Sums of squares for the gap of a 5-state chain with a matrix-product ground state

On an infinite chain with the states |0⟩, |1⟩, |2⟩, |3⟩, |4⟩, Ω has amplitudes ⋯A(s₁)A(s₂)⋯, where
A(0) = [[0,0,2], [3,0,0], [0,0,0]]
A(1) = [[2,0,0], [0,2,0], [0,0,0]]
A(2) = [[0,3,0], [0,0,−2], [1,0,0]]
A(3) = [[1,0,0], [0,−2,0], [0,0,−2]]
A(4) = [[0,0,2], [−3,0,0], [0,−2,0]]
In H = Σhᵢ, each h = 3P₁ + 2P₂ + P₃ acts on 2 adjacent sites. The P's project on the spans of these vectors:
P₁: 3|00⟩ − |04⟩ + |40⟩ + |44⟩; |00⟩ − 2|04⟩ − 2|12⟩ + |21⟩ − 2|32⟩ − |44⟩; 2|00⟩ − 2|04⟩ + |12⟩ − 2|21⟩ − 2|32⟩ − |40⟩ − |44⟩; |00⟩ − |04⟩ − 3|21⟩ − 2|23⟩ + 2|32⟩ − |40⟩ + |44⟩; |00⟩ + 3|04⟩ + 2|12⟩ − |21⟩ − 2|23⟩ − 2|32⟩
P₂: |01⟩ + |30⟩ − |34⟩ − |41⟩; |14⟩ − |30⟩ − |34⟩ − |41⟩; |03⟩ − |10⟩ + |14⟩ − |41⟩ − |43⟩; 2|01⟩ − |10⟩ + |14⟩; |01⟩ − 2|03⟩ − |10⟩ − |14⟩; 2|01⟩ − 3|03⟩ + 5|10⟩ + 3|14⟩ + 12|22⟩ + 2|41⟩ − 7|43⟩
P₃: |13⟩ − |31⟩; |02⟩ − |13⟩ + |20⟩ + |24⟩ − 2|33⟩ + |42⟩; 2|02⟩ + 2|11⟩ − 3|20⟩ − |24⟩ + |31⟩ + 2|42⟩; |02⟩ − 3|11⟩ − 3|13⟩ − 2|24⟩ − 2|31⟩ + |42⟩; 3|02⟩ − 4|11⟩ + 3|13⟩ + |20⟩ + |24⟩ + 3|31⟩ − |42⟩
Bound the bulk gap Δ.

All bounds are rounded outwards (lower ones down, upper ones up). The percentage width comes from the printed bounds.

The entries of A(s₁)A(s₂) give the 2-site states that occur in Ω:
(1,1): 2|02⟩ + 4|11⟩ + 2|13⟩ + 9|20⟩ − 9|24⟩ + 2|31⟩ + |33⟩ + 2|42⟩
(1,2): −4|04⟩ + 6|12⟩ + 6|21⟩ − 6|23⟩ + 3|32⟩ − 4|44⟩
(1,3): −4|03⟩ + 4|10⟩ + 4|14⟩ − 6|22⟩ + 2|30⟩ + 2|34⟩ − 4|43⟩
(2,1): 6|01⟩ + 3|03⟩ + 6|10⟩ − 6|14⟩ − 2|22⟩ − 6|30⟩ + 6|34⟩ − 6|41⟩ − 3|43⟩
(2,2): 9|02⟩ + 4|11⟩ − 4|13⟩ + 4|24⟩ − 4|31⟩ + 4|33⟩ − 9|42⟩
(2,3): 6|00⟩ + 6|04⟩ − 4|12⟩ + 4|23⟩ + 4|32⟩ − 6|40⟩ − 6|44⟩
(3,1): 2|21⟩ + |23⟩ − 2|32⟩ − 6|40⟩ + 6|44⟩
(3,2): 3|22⟩ + 4|34⟩ − 4|41⟩ + 4|43⟩
(3,3): 2|20⟩ + 2|24⟩ + 4|33⟩ + 4|42⟩
They span 9 of 25 dimensions. Products of length 2 span all 3×3 matrices and 3 sites have exactly 9 zero-energy states. So on any longer stretch those differ only by their end indices, and Ω is the infinite chain's only one.

The transfer map E(X) = ΣA(s)XA(s)ᵀ is [[5,9,8], [18,8,4], [1,4,4]] on X₁₁,X₂₂,X₃₃ and [[2,−6,0], [6,4,−2], [3,−4,−2]] on X₁₂,X₂₃,X₃₁ (likewise transposed). From (x³ − 4x² + 24x + 68)²(x³ − 17x² − 94x + 20) = 0 its top eigenvalue is λ = 21.36, with left eigenvector L = diag(1, 0.8720, 0.6618) and right R = diag(1, 1.466, 0.3954). The next in modulus is 5.95e^(±0.33πi), so the correlation length is 0.782.

One site has density matrix [[0.174,0,0,0,−0.116], [0,0.168,0,−0.0574,0], [0,0,0.281,0,0], [0,−0.0574,0,0.132,0], [−0.116,0,0,0,0.245]]. A single mode Σₓe^(ikx)(Oₓ − ⟨O⟩)Ω is orthogonal to Ω, so Δ is at most its energy f/S, where f and S are the Fourier sums over all x of ⟨O₀†HOₓ⟩ and of the connected Cₓ = ⟨O₀†Oₓ⟩. Cₓ and S come from unrounded values. The 9 best distinct bounds from the |s⟩⟨t|, with k the best multiple of π/2 or π/3 for each O:
O | ⟨O⟩ | C₀, C₁, C₂ | f | k | S | Δ ≤
|0⟩⟨0| | 0.174 | 0.144, −0.0195, 0.00406 | 0.358 − 0.0326 cos k | π | 0.193 | 2.03
|2⟩⟨1| | 0 | 0.168, 0.0456, −0.00261 | 0.359 + 0.0558 cos k | π/3 | 0.227 | 1.71
|2⟩⟨2| | 0.281 | 0.202, −0.0560, 0.0192 | 0.4123 − 0.1247 cos k | π | 0.3628 | 1.49
|2⟩⟨3| | 0 | 0.132, −0.0192, −0.00826 | 0.282 − 0.0848 cos k | π/2 | 0.149 | 1.90
|4⟩⟨0| | −0.116 | 0.160, −0.0241, 0.00428 | 0.286 − 0.0577 cos k | π | 0.219 | 1.57
|4⟩⟨1| | 0 | 0.168, 0.0271, −0.00402 | 0.269 − 0.0118 cos k | 0 | 0.210 | 1.23
|4⟩⟨2| | 0 | 0.281, −0.0534, 0.00351 | 0.487 − 0.00464 cos k | π | 0.395 | 1.25
|4⟩⟨3| | 0 | 0.132, −0.00288, −0.0102 | 0.204 − 0.0339 cos k | π/3 | 0.144 | 1.30
|4⟩⟨4| | 0.245 | 0.185, −0.00868, 0.00600 | 0.422 + 0.0178 cos k | π | 0.218 | 1.86
Optimizing a plane wave of one tensor B that replaces the A's on 1, 2, 3 sites (36, 180, 900 parameters, 8 s) gives Δ ≤ 0.409, 0.327, 0.318 at k = 5π/24, π/8, 5π/48.

Lower bounds. Let εₘ be the least nonzero level of m consecutive terms with open ends. Terms more than 1 apart commute, so their products are ≥ 0, and ‖h‖ ≤ 3. Squaring the block and adding its translates, as Knabe did, then gives Δ ≥ (mεₘ − 3)/(m − 1), which no length below makes positive. More flexibly, a semidefinite program makes Σᵢⱼhᵢhⱼ/(m − |i − j|) − γΣhᵢ/m + Y⊗1 − 1⊗Y ≥ 0 on the block, where Y acts on the excited states of m − 1 terms, within each class of strings that they connect. Over all translates Y cancels and only distant products are missing, so H² ≥ γH and Δ ≥ γ.
m | largest matrix | εₘ ≥ | unknowns in Y | γ | seconds
2 | 42 | 0.1591 | 51 | fails (≈ −1.5) | 0.08
3 | 209 | 0.2155 | 2301 | 0.195 | 7

What mattered at m = 3. Each version of that inequality is limited by a worst block state (uncertified), whose products at distance 0, 1, … add up to about the best γ, in units of its energy. With Y = 0 it has 43, 51, 6% of its energy on successive terms, whereas Y forces equal shares.
version | % of its energy in the leading parts of h | products by distance | γ
Y = 0 | P₁: 61, P₂: 27, P₃: 12 | 2.491, −3.431, 0.114 | none
no products beyond distance 1 | P₁: 41, P₂: 39, P₃: 20 | 2.211, −2.592 | none
full | P₂: 43, P₁: 39, P₃: 18 | 2.207, −2.233, 0.222 | 0.195
The best trial state puts 37, 48, 15% of its energy in P₁, P₂, P₃.

So 0.195 ≤ Δ ≤ 0.318, a width of 39% of the upper bound. A ring of 6 sites has gap 0.319 (uncertified), but these bounds are for the infinite chain.